9 repelling beads joined by 12 springs

Classical beads a to i move in three dimensions. Each of the springs ab, ai, bc, bf, bi, cd, ce, cf, de, fg, fh, gh has the energy r²/2, and each of the 36 pairs of beads adds 1/r², r being their distance. Springs can cross. Enclose the lowest energy E₀.

Bounds are rounded outwards (lower ones down, upper ones up), the best c down, and energies in other dimensions up. Unless stated otherwise, gaps come from the printed bounds.

For any w > 0, 1/r² ≥ m(w) − wr²/2 with m = √(2w), and equality at w = 2/r⁴. Giving each pair a weight w leaves Σ m(w) plus a quadratic form in the positions, with the matrix Ω = L − L(w), where L is the springs' graph Laplacian and L(w) that of the weights. So Ω ⪰ 0 proves E₀ ≥ Σ m(w).

Equal weights. The degrees are 2, 4, 4, 2, 2, 4, 2, 2, 2, and det(λ − L) = λ(λ − 3)⁴(λ² − 6λ + 3)². Its lowest nonzero root, 0.5505, must cover the eigenvalue 9w of L(w), so w = 0.06116 (rounded down) and E₀ ≥ 12.59.

Paths. There are 12, 12, 12 pairs at graph distances D = 1, 2, 3. Try w = c/D⁴. By Cauchy–Schwarz a pair's r² is at most D times the sum of r² along a shortest path, so it loads each spring there by c/D³, shared equally among such paths. The loads, divided by c, are
bc bf cf: 1 + 4/8 + 4/27 = 1.6481
ab bi cd ce fg fh: 1 + 2/8 + 4/27 = 1.3981
ai de gh: 1
Loads up to 1 keep Ω ⪰ 0, so c ≈ 0.607. The unrounded c gives m ≈ 1.1016, 0.2754, 0.1224 and E₀ ≥ 17.99. Testing Ω directly allows c = 0.6809, for 19.06.

Free weights. E is convex in the Gram matrix of the beads, so its minimum in 8 dimensions is easy to find, and its unrounded distances give the best w, here rounded down.
pairs | D | r | w | m | r in 3D
ab bi cd ce fg fh | 1 | 1.312 | 0.675 | 1.1619 | 1.31
ai de gh | 1 | 1.164 | 1.08 | 1.4697 | 1.16
bc bf cf | 1 | 1.387 | 0.54 | 1.0392 | 1.39
ac af bd be bg bh cg ch ci df ef fi | 2 | 2.544 | 0.0477 | 0.3089 | 2.54
ad ae ag ah dg dh di eg eh ei gi hi | 3 | 3.521 | 0.013 | 0.1612 | 3.42–3.62
Ω has the diagonal 0.098, 1.379, 1.379, 0.098, 0.098, 1.379, 0.098, 0.098, 0.098, and exact elimination finds only the positive pivots 0.1, 0.297, 1.05, 0.01, 0.01, 0.02, 0.009, 0.0005. So E₀ ≥ 20.139. Weights of 14 digits (<0.01 s) give 20.1638, and with the best of 150 descents in 3D,
20.1638 ≤ E₀ ≤ 20.1668.

Relative to the upper bound, the gap is 38% with equal weights, 11% with paths, 5.5% with the best c and 0.015% with free weights. The relaxed optimum spans 5 dimensions (numerically), with Σx² = 12.7, 12.7, 0.678, 0.678, 0.678 along its principal axes. The trial has Σx² = 12.7, 12.7, 2.03. Of the gap, from unrounded values, under 0.1% is the quadratic form Ω, and the tangents lose over 99.9%, led by the row of ad (99.8%). The best energies found in 1D (29.6952) and in 2D (20.2525) obey the same bound.